Exactly solvable pieces for the spin-1/2 Heisenberg model on a modulated ruby lattice, J = (1, 1/2, −1/3)

Spins 1/2 sit on an infinite ruby lattice with a periodic pattern of couplings. Its 2D cell has six sites (A1 to A6), and A5(0,1) is A5 shifted by (0,1) cells. Each cell's twelve bonds form three symmetry classes:
class 1, J₁ = 1: A1–A5(0,1), A2–A3(−1,0), A4–A6 (making dimers)
class 2, J₂ = 1/2: A1–A3, A1–A6, A2–A4, A2–A5, A3–A6, A4–A5 (making triangles)
class 3, J₃ = −1/3: A1–A2, A3–A4(0,1), A5–A6(−1,0) (making dimers)
H = Σ J Sᵢ·Sⱼ counts each bond once, with ħ = 1. Bound the ground-state energy per site, e.

Decimal bounds are rounded outwards (lower ones down, upper ones up). Gaps and percentages come from the printed numbers.

Let cₖ be the mean of ⟨S·S⟩ over class k. The classes have 1/2, 1 and 1/2 bonds per site, so e = (1/2)c₁ + (1/2)c₂ − (1/6)c₃. An operator inequality on a small piece, averaged over its symmetry copies, constrains c₁, c₂ and c₃ in any state. Minimizing e under such constraints gives a lower bound. A piece's sites are numbered as listed, and a sum of spins shares its letter with its quantum number.

Single bonds allow −3/4 ≤ c₁, c₂, c₃ ≤ 1/4, so e ≥ −19/24, with the optimum c = (−3/4, −3/4, 1/4).

Stars.
(a) On the two-arm star {A1, A3, A5(0,1)}, K = S₂+S₃ and T = S₁+K give S₁·K = (1/2)T(T+1) − (1/2)K(K+1) − 3/8, with minimum −1 at (K, T) = (1, 1/2) (next 0 at (0, 1/2), then 1/2 at (1, 3/2)). Its bonds 1–3 (class 1) and 1–2 (class 2) give c₁ + c₂ ≥ −1, which the last optimum's −3/2 violates.
By c₃ ≤ 1/4 and (a), e = (1/6)(−c₃) + (1/2)(c₁ + c₂) ≥ −1/24 − 1/2 = −13/24, now at c = (−3/4, −1/4, 1/4).

Simplices.
(b) On the triangle {A1, A3, A6}, T = S₁+S₂+S₃ gives S₁·S₂ + S₁·S₃ + S₂·S₃ = (1/2)T(T+1) − 9/8, with minimum −3/4 at T = 1/2 (next 3/4 at 3/2). Its three bonds of class 2 give 3c₂ ≥ −3/4, which the last optimum's −3/4 just meets.
They gain nothing, as c = (−3/4, −1/4, 1/4) still satisfies the one inequality kept for these pieces.

Complete multipartite pieces gain nothing, as c = (−3/4, −1/4, 1/4) still satisfies the one inequality kept for these pieces: c₁ + 2c₂ + c₃ ≥ −2, from equal weights on the square {A1, A4, A2, A6} (opposite corners first).

Pieces with weighted inner bonds.
(c) On the tailed triangle {A1, A5(0,1), A3, A6}, K = S₃+S₄, L = S₂+K and T = S₁+L give 2S₁·L + S₃·S₄ = T(T+1) − L(L+1) + (1/2)K(K+1) − 3/2, with minimum −9/4 at (K, L, T) = (0, 1/2, 0) and (1, 3/2, 1) (next −5/4 at (1, 1/2, 0)). Its bonds 1–2 (class 1) and 1–3, 1–4, 3–4 (class 2), counted with their weights, give 2c₁ + 5c₂ ≥ −9/4, which the last optimum's −11/4 violates.
By c₁ ≥ −3/4, c₃ ≤ 1/4 and (c), e = (3/10)c₁ + (1/6)(−c₃) + (1/10)(2c₁ + 5c₂) ≥ −9/40 − 1/24 − 9/40 = −59/120, now at c = (−3/4, −3/20, 1/4).

Trial states give upper bounds.
Point the spins in a plane, with A1 at 0°, A2 at 45°, A3 at 240°, A4 at 285°, A5 at 165°, A6 at 120° in every cell. Then c₁ = (1/4)cos 165°, c₂ = (1/4)cos 120° and c₃ = (1/4)cos 45°, so e ≤ −0.2127.
Or isolate the bonds {A1, A5(0,1)}, {A2, A3(−1,0)} and {A4, A6}, repeated in every cell. Rotation-averaged ground states make all other bonds vanish. So e ≤ (−3 × 3/4)/6 = −3/8 = −0.375.

Each row keeps the pieces above it, except in the last column. Gaps run from the exact fractions above to the −3/8 of the product of pieces, relative to its magnitude.
pieces added | inequalities kept for these pieces (the strongest for each left side) | e ≥ | gap | e ≥ from these and single bonds
single bonds | 6 | −0.7917 | 111% | −0.7917
stars | 8 | −0.5417 | 44% | −0.5417
simplices | 1 | −0.5417 | 44% | −0.5417
complete multipartite pieces | 1 | −0.5417 | 44% | −0.7917
pieces with weighted inner bonds | 7 | −0.4917 | 31% | −0.4917
The last column also rests on:
  for simplices, e = (1/2)c₁ + (1/6)(−c₃) + (1/6)(3c₂) ≥ −3/8 − 1/24 − 1/8 = −13/24
Of the inequalities kept in all rows together, 13 aren't printed above, as no bound in the table needs them.

So −0.4917 ≤ e ≤ −0.3750. The product of pieces, with c = (−3/4, 0, 0), leaves slack 0 in c₁ ≥ −3/4, 1/4 in c₃ ≤ 1/4 and 3/4 in (c). Multiplied by 3/10, 1/6 and 1/10, that is 0%, 36% and 64% of the gap of 7/60. With e ≤ −3/8, single bonds and the lettered inequalities force c₁ ≤ −0.416; −0.250 ≤ c₂ ≤ 0.084; c₃ ≥ −0.450. Separable pairs have c₁ ≥ −1/4, so there are entangled bonds in class 1.

Varying J₂ alone needs no new inequality. The bound is then a broken line:
J₂ | optimal c | e ≥
0 to 5/4 | (−3/4, −3/20, 1/4) | −5/12 − (3/20)J₂
5/4 to 2 | (−1/2, −1/4, 1/4) | −7/24 − (1/4)J₂